Certifying the spin gap of a C₁₀H₁₀ non-Kekulé diradical with one square in the Pariser–Parr–Pople model

The molecule is C₁₀H₁₀, with the SMILES [CH2]C(=C)C=C1C=C([CH2])C1=C. Its 10 carbons, numbered in that order, have one π orbital each, and the 10 bonds are 1–2–3, 4–5–6–7–8, 9–10, 2–4, 5–9 and 7–9. The Hamiltonian is H = −t Σ hᵢⱼ + U Σ nᵢ↑nᵢ↓ + Σ Vᵢⱼ(nᵢ − 1)(nⱼ − 1), where hᵢⱼ = Σσ (c†ᵢσ cⱼσ + h.c.) hops along a bond. Here t = 2.4 eV and U = 11.26 eV. The geometry is idealized as flat, with bonds of 1.4 Å, regular rings, radial bonds from the rings and 120° angles in the chains; 1–2–4–5 and 2–4–5–9 are trans. The last sum has each pair of atoms once. At r Å apart, Vᵢⱼ is Ohno's form U/√(1 + (Ur/14.4)²) rounded to 0.01 eV, which at the shortest distances gives 7.59 eV at 1.40 Å, 6.11 eV at 1.98 Å and 5.25 eV at 2.425 Å.

For 10 π electrons in this finite lattice model, E(S) is the lowest energy with total spin S. Which spin lies lowest, and by how much?

Bounds are rounded outwards (lower ones down, upper ones up). Gaps and ratios come from the rounded numbers.

The Hückel levels are ±5.695, ±4.205, ±2.125, ±1.725 and 0 (twice) eV, so 10 free electrons leave an open shell, with two in the two orbitals at 0 eV. That level is spanned by |1⟩ − |3⟩ and |1⟩ − |4⟩ + |6⟩ − |8⟩. Atoms 1, 3, 4, 6, 8 and 9 form one sublattice, against four in the other, so Ovchinnikov's rule suggests S = 1. The table has the first four of the six possible spins.

S | multiplets | free electrons | E(S) ≤ (Lanczos vector)
0 | 19,404 | −27.50 | −19.203
1 | 29,700 | −27.50 | −19.545
2 | 12,375 | −24.05 | −17.194
3 | 1,925 | −19.80 | −14.171

The trial states suggest Δ = E(0) − E(1) ≈ 0.342 eV, but a positive lower bound on Δ needs a lower bound on E(0) above −19.545 eV. We minimize ⟨H⟩ over moments for which ⟨A†B⟩ is a positive semidefinite matrix, and verify the dual solution in interval arithmetic. The sector enters as ⟨A†Z⟩ = 0 for Z = Σnᵢ − 10 and the total Sᶻ − S and S⁺, which annihilate a multiplet's top state. Moments are averaged over particle–hole conjugation. Rung 0 draws A and B from 1, cᵢσ, nᵢ, nᵢ↑nᵢ↓, cᵢ↑cᵢ↓ and the spins Sᵢ, and each later rung adds a family, all together with adjoints, spin-rotated images and i ↔ j.

rung | added | moments | seconds | E(0) ≥ | E(1) ≥ | Δ ≥ | Δ ≤
0 | – | 214 and 380 | 0.2 | −27.499 | −27.499 | −7.954 | 8.296
1 | nᵢ↓cᵢ↑ on the 10 atoms | 280 and 515 | 0.2 | −23.299 | −22.825 | −3.754 | 3.622
2 | c†ᵢσ cⱼσ′ and cᵢσ cⱼσ′ on the 10 bonds | 582 and 1241 | 2.0 | −21.171 | −20.813 | −1.626 | 1.610
3 | Sᶻᵢcⱼ↑ + S⁻ᵢcⱼ↓ on the 10 bonds | 804 and 1685 | 3.7 | −20.458 | −20.376 | −0.913 | 1.173
4 | nᵢcⱼ↑ on the 10 bonds | 1150 and 2389 | 10 | −20.157 | −20.068 | −0.612 | 0.865
5 | c†ⱼ↓cᵢ↑cᵢ↓ on the 10 bonds | 1620 and 3339 | 28 | −20.085 | −19.986 | −0.540 | 0.783

No rung proves Δ > 0: the last leaves 0.882 eV between the bounds on E(0), which is 2.6 times the expected gap. The differences of each rung's two lower bounds, −0.474, −0.358, −0.082, −0.089 and −0.099 eV from rung 1 on, are only estimates, and rungs 1, 2, 3, 4 and 5 have the sign opposite to the trial states'.

Fixing Sᶻ = 0 alone could never prove this order, since the triplet has such a component too. At rung 3 the bound with no condition on the spin is −20.546 eV, against −20.458 eV for S = 0.

Some uncertified moments at rung 5, beside the trial states', are:

moment | S = 0, optimum | S = 0, trial | S = 1, optimum | S = 1, trial
⟨Sᶻ₁⟩ | 0.000 | 0.000 | 0.326 | 0.334
⟨Sᶻ₂⟩ | 0.000 | 0.000 | −0.075 | −0.088
⟨Sᶻ₃⟩ | 0.000 | 0.000 | 0.319 | 0.327
⟨Sᶻ₄⟩ | 0.000 | 0.000 | 0.176 | 0.206
⟨Sᶻ₅⟩ | 0.000 | 0.000 | −0.046 | −0.078
⟨Sᶻ₆⟩ | 0.000 | 0.000 | 0.170 | 0.204
⟨Sᶻ₇⟩ | 0.000 | 0.000 | −0.038 | −0.060
⟨Sᶻ₈⟩ | 0.000 | 0.000 | 0.163 | 0.171
⟨h₁₂⟩ | 1.166 | 1.243 | 1.150 | 1.168
⟨h₂₃⟩ | 1.173 | 1.292 | 1.165 | 1.188
⟨h₂₄⟩ | 0.877 | 0.559 | 0.897 | 0.848
⟨h₄₅⟩ | 1.320 | 1.504 | 1.240 | 1.238
⟨h₅₆⟩ | 0.992 | 0.807 | 1.065 | 1.096
⟨h₅₉⟩ | 0.665 | 0.582 | 0.650 | 0.586
⟨h₆₇⟩ | 0.964 | 1.028 | 0.923 | 0.878
⟨h₇₈⟩ | 1.404 | 1.380 | 1.452 | 1.512
electrons per orbital at −2.125 | 1.897 | 1.880 | 1.882 | 1.879
electrons per orbital at −1.725 | 1.889 | 1.871 | 1.871 | 1.883
electrons per orbital at 0.000 | 1.000 | 1.000 | 1.000 | 1.000
electrons per orbital at 1.725 | 0.111 | 0.129 | 0.129 | 0.117

For the plain Hubbard model on the same graph, in units of t, the first rungs give these lower bounds on Δ.

model | E(1) ≤ | E(0) ≤ | difference | rung 1 | rung 2 | rung 3 | rung 4
Hubbard, U = 1t | −9.378 | −9.278 | 0.100 | −0.296 | −0.267 | −0.099 | −0.089
Hubbard, U = 2t | −7.689 | −7.550 | 0.139 | −0.590 | −0.519 | −0.187 | −0.168
Hubbard, U = 4t | −5.337 | −5.202 | 0.135 | −0.982 | −0.839 | −0.289 | −0.259